Josephson array at offset charge 1/3 on the nbo net: moment bootstrap

On the infinite nbo net (the face and edge centres of a cubic lattice, with square-planar bonds), each site has a phase θ and an integer charge n = −i∂/∂θ. A site has 4 neighbours. With ν = n − 1/3 and θ_ij = θ_i − θ_j,
H = ½ Σ ν_i² − 0.2 Σ_⟨ij⟩ cos θ_ij.
Bound the ground-state energy per site, e.

Bounds and proved ranges are rounded outwards (lower ends down, upper ends up). Gaps come from the rounded bounds.

A first lower bound is an uncertainty relation. Let C + iS = 0.2 Σ_j exp i(θ − θ_j) around a site, so that C² + S² ≤ 0.64. For A = ν − i(0.6)S, A†A ≥ 0 reads ν² ≥ 0.6C − 0.36S². A site's energy is at least ½ν² − ½C ≥ 0.18C² − 0.2C − 0.1152, so e ≥ −0.171. Using instead ν² ≥ 1/9 and C ≤ 0.8 gives −31/90.

Trial states give the upper bounds −0.0210 from a mean-field product with ⟨n⟩ = 0.30 and |⟨exp iθ⟩| = 0.66; −0.0251 from a product of clusters of 4 sites.

The bootstrap works with the moments of a large periodic lattice's ground state, which stays a ground state when averaged over the space group, complex conjugation and the global phase. Let 1 be a neighbour of site 0, with a prime for another such neighbour, and average over the choices. Products are Weyl-ordered. Then
e = ½⟨ν²⟩ − 0.4⟨cos(θ₀ − θ₁)⟩.
Minimizing this under constraints that the ground state obeys gives a lower bound. For any operators O, the matrix ⟨O†O′⟩ is positive (positivity), and ⟨[H, O]⟩ = 0 (stationarity). As no O can lower the energy, the matrix G(O, O′) = ½⟨O†[H, O′] + O′†[H, O]⟩ is positive too (stability). For example,
⟨[H, ν₀ exp i(θ₀ − θ₁)]⟩ = −0.1 − 0.3⟨cos(θ₁ − θ₁′)⟩ − ⟨ν₀ν₁ cos(θ₀ − θ₁)⟩ + ⟨ν₀² cos(θ₀ − θ₁)⟩ + 0.1⟨cos(2θ₀ − 2θ₁)⟩ + 0.3⟨cos(2θ₀ − θ₁ − θ₁′)⟩ = 0
G(exp(iθ), exp(iθ)) = 1/2 + ⟨ν⟩
G(exp(−iθ), exp(−iθ)) = 1/2 − ⟨ν⟩
G(exp i(θ₀ − θ₁), exp i(θ₀ − θ₁)) = 1

The first rung is positivity for the operators 1, ν₀, and ν_j and exp ±iθ_0j for the 4 neighbours j of site 0. Later rungs add stationarity and stability, which grow with the moments in use, and these groups of operators (not counting any that the first rung has):
phases (17 operators): exp iθ within two steps
far (36 operators): ν and exp iθ_ij on bonds with an end within one step
two-step (36 operators): exp iθ_ik for two-step paths ijk that contain site 0
doubles (44 operators): exp 2iθ_ij on bonds at site 0, and exp ±i(θ_ji + θ_jk) for paths ijk that contain site 0
kicks (52 operators): exp iθ_i times 1, ν_i, ν_j or exp iθ_ij, and adjoints, on the same bonds
currents (16 operators): ν_i exp ±iθ_ij there
integers: ⟨O†N(N − 1)O′⟩ is positive for phase factors O, as N = n₀ or n₀ + n_j is a whole number
Each dual certificate is checked in interval arithmetic. Its residual is controlled by a priori bounds from ⟨ν²⟩ ≤ 0.92, which holds because e is at most the energy of n = 0.

Each row keeps the earlier constraints. Where there was a choice, the first column shows the gap that each candidate would leave, and the best was taken. Gaps to −0.0251 are relative to the best trial state's gain over the state n = 0, which is 1/18 + 0.0251 ≈ 0.0807.
gap if added | added | moments | largest matrix | e ≥ | gap | seconds (other candidates excluded)
– | first rung | 14 | 14 | −0.1339 | 135% | 0.009
phases 135%, far 124%, two-step 107%, doubles 94%, kicks 78%, currents 79%, integers 126%, stationarity 135%, stability 135% | kicks | 48 | 26 | −0.0884 | 78% | 0.03
phases 78%, far 78%, two-step 76%, doubles 78%, currents 78%, integers 60%, stationarity 77%, stability 78% | integers | 76 | 26 | −0.0735 | 60% | 0.03
phases 60%, far 59%, two-step 58%, doubles 60%, currents 55%, stationarity 58%, stability 60% | currents | 78 | 30 | −0.0694 | 55% | 0.04
phases 55%, far 46%, two-step 43%, doubles 51%, stationarity 53%, stability 55% | two-step | 234 | 66 | −0.0597 | 43% | 0.1
phases 43%, far 39%, doubles 41%, stationarity 42%, stability 43% | far | 338 | 102 | −0.0569 | 39% | 0.2
phases 39%, doubles 37%, stationarity 37%, stability 39% | stationarity | 338 | 102 | −0.0550 | 37% | 0.2
phases 37%, doubles 36%, stability 37% | doubles | 519 | 146 | −0.0538 | 36% | 0.6
phases 36%, stability 36% | phases | 519 | 146 | −0.0538 | 36% | 0.7
– | stability | 569 | 146 | −0.0538 | 36% | 0.9
The last rung has 36 stationarity equations. Its gap is 55% without integers, 50% without currents, 41% without far, 39% without two-step, 37% without stationarity, 37% without doubles and still 36% without any one of kicks, phases or stability.

Some optimal moments of the first and last rungs follow. They are uncertified, and quantities at an optimum use their unrounded values. Extremizing a moment on the last rung, with the energy held below the best trial state's, proves a range for it. A dash marks a first-rung moment that isn't in e.
moment | first rung | last rung | proved range
⟨ν⟩ | – | −0.06 | −0.25 to 0.20
⟨ν²⟩ | 0.15 | 0.28 | 0.19 to 0.40
⟨cos(θ₀ − θ₁)⟩ | 0.52 | 0.49 | 0.30 to 0.57
⟨ν₀ν₁⟩ | – | −0.05 | −0.15 to 0.06
⟨cos(2θ₀ − 2θ₁)⟩ | – | 0.05 | −0.04 to 0.11
The mean charge ⟨n⟩ = ⟨ν⟩ + 1/3 is strictly between 0 and 1, which excludes a Mott insulator of integer filling. In all, −0.0538 ≤ e ≤ −0.0251. Fitted to the last rung's moments, the operator A ≈ ν₀ + 0.056 − 0.27i Σ_j sin θ_0j + 0.046i Σ_j sin 2θ_0j has ⟨A†A⟩ = 0.028 before rounding, against 0.28 for its first term alone, so its square is a nearly tight constraint.

With kicks, integers, currents, two-step and far added, at other Josephson couplings:
factor | e ≥ | trial state's e | ⟨ν⟩
1/4 | 0.05249 | 0.05308 | −0.335 to −0.309
1/2 | 0.029 | 0.046 | −0.35 to 0.07
2 | −0.284 | −0.230 | −0.35 to 0.33
4 | −0.832 | −0.777 | −0.33 to 0.33